Young-diagram inequalities for the SU(4) chain with pendant triangles

For each n ∈ ℤ, the sites aₙ, bₙ and cₙ have four states (colours), P swaps two sites, and

H = Σₙ [P(aₙ, aₙ₊₁) + P(aₙ, bₙ) + P(aₙ, cₙ) + 2 P(bₙ, cₙ)].

Bound the ground-state energy per cell, e, in exact rationals.

Bounds and percentage ranges are rounded outwards (lower ends down, upper ends up), but values after ≈ are rounded to the nearest. The gap and percentages come from the printed bounds.

Averaged over n, let x = ⟨P(aₙ, aₙ₊₁)⟩, y = ⟨P(aₙ, bₙ) + P(aₙ, cₙ)⟩/2 and z = ⟨P(bₙ, cₙ)⟩, so that e = x + 2y + 2z. A block here is two groups of sites, with one coupling inside each and one between them. The sum P(A) of all swaps in a group equals Σ(column − row) over the boxes of its Young diagram, which has at most four rows and is written by row lengths. The swaps across are P(A; B) = P(A ∪ B) − P(A) − P(B), and α⊗β → γ gives the diagrams of A, B and A ∪ B. A block's lowest level, averaged over its images under the lattice's symmetries, is a linear inequality on the means, and a linear program combines these.

Single bonds give x ≥ −1, y ≥ −1 and z ≥ −1, so e ≥ −1 − 2 − 2 = −5. Such blocks of three or four gain nothing in x, y and z alone.

Blocks of five sites:
- P(a₁, b₂, c₂, a₃; a₂) is least for [211]⊗[1] → [2111], at −5 + 2 = −3, so x + y ≥ −3/2 (the last optimum had −2).
Then e = (x + y) + y + 2z ≥ −3/2 − 1 − 2 = −9/2 = −4.5. An optimal point is x = −1/2, y = −1, z = −1. Such blocks of six gain nothing in x, y and z alone.

Bring in the uncoupled p = ⟨P(aₙ, bₙ₊₁) + P(aₙ, cₙ₊₁) + P(bₙ, aₙ₊₁) + P(cₙ, aₙ₊₁)⟩/4, which must cancel in the end:
- 3P(b₁, c₁, a₂; a₁) − P(b₁, c₁, a₂) is least for [111]⊗[1] → [1111], at 3(−6 + 3) − (−3) = −6, tied with [21]⊗[1] → [211] and [3]⊗[1] → [31], so 3x + 6y − z − 2p ≥ −6.
- P(a₁, b₁, b₂, c₂, a₃; a₂) is least for [221]⊗[1] → [2211], at −5 + 2 = −3, tied with [311]⊗[1] → [3111], so 2x + 2y + p ≥ −3.
- P(b₁, c₁, b₂, c₂; a₁, a₂) is least for [211]⊗[2] → [2211], at −5 + 2 − 1 = −4, tied with [22]⊗[11] → [2211], [22]⊗[2] → [222] and [31]⊗[11] → [3111], so y + p ≥ −1.
Then e = (3/13)(3x + 6y − z − 2p) + (2/13)(2x + 2y + p) + (4/13)(y + p) + (29/13)z ≥ −18/13 − 6/13 − 4/13 − 29/13 = −57/13 ≈ −4.3846. An optimal point is x = −7/13, y = −12/13, z = −1, p = −1/13.

All two-group blocks of up to six among seven consecutive sites (ordered a₁, b₁, c₁, a₂, …), with 10 unknowns, stay at −57/13. The uncoupled p was picked with hindsight, by trying subsets of the means in this program's certificate.

From above, take products of antisymmetrized blocks. A swap is −1 inside one, and between blocks its mean is the chance of equal colours. Periods of 1, 2, 3 and 4 cells were searched.
- Single sites, repeated every two cells: give colour 1 to a₁, b₂, colour 2 to b₁, a₂ and colour 3 to c₁, c₂. Then x = 0, y = 0 and z = 0, so e ≤ 0.
- Pairs, repeated every four cells: antisymmetrize a₁a₂ in colours {1, 2}, b₁c₁ in colours {3, 4}, b₂c₂ in colours {3, 4}, a₃a₄ in colours {3, 4}, b₃c₃ in colours {1, 2} and b₄c₄ in colours {1, 2}. Then x = (−2×1 + 2×0)/4 = −1/2, y = 0 and z = −1, so e ≤ −5/2 = −2.5.
- Up to four sites, repeated every two cells: antisymmetrize a₁b₁c₁ in colours {1, 2, 3} and a₂b₂c₂ in colours {1, 2, 4}. Then x = 2/9, y = −1 and z = −1, so e ≤ −34/9 ≈ −3.7778.

Numerically, weighted clusters of 8 sites certify e ≥ −4.209 (0.8 s for the best cluster tried), and a matrix-product state of bond dimension 32 certifies e ≤ −4.040 (6 s). The gap between the rational bounds −57/13 and −34/9 is 0.607, about 11% of the best upper bound's depth below the infinite-temperature energy of 1.25. By the numerical bounds, the rational lower bound's own error is 28 to 57% of that gap.

The matrix-product state has x = −0.228, y = −0.906, z = −1.000 and p = 0.155 (uncertified). Its excess over −57/13, which includes its own error, is the sum of each inequality's slack times its multiplier:

inequality | slack | multiplier | product
3x + 6y − z − 2p ≥ −6 | 0.570 | 3/13 | 0.132
2x + 2y + p ≥ −3 | 0.887 | 2/13 | 0.136
y + p ≥ −1 | 0.249 | 4/13 | 0.077
z ≥ −1 | 0.000 | 29/13 | 0.000

These products, from the rounded means, add up to 0.345.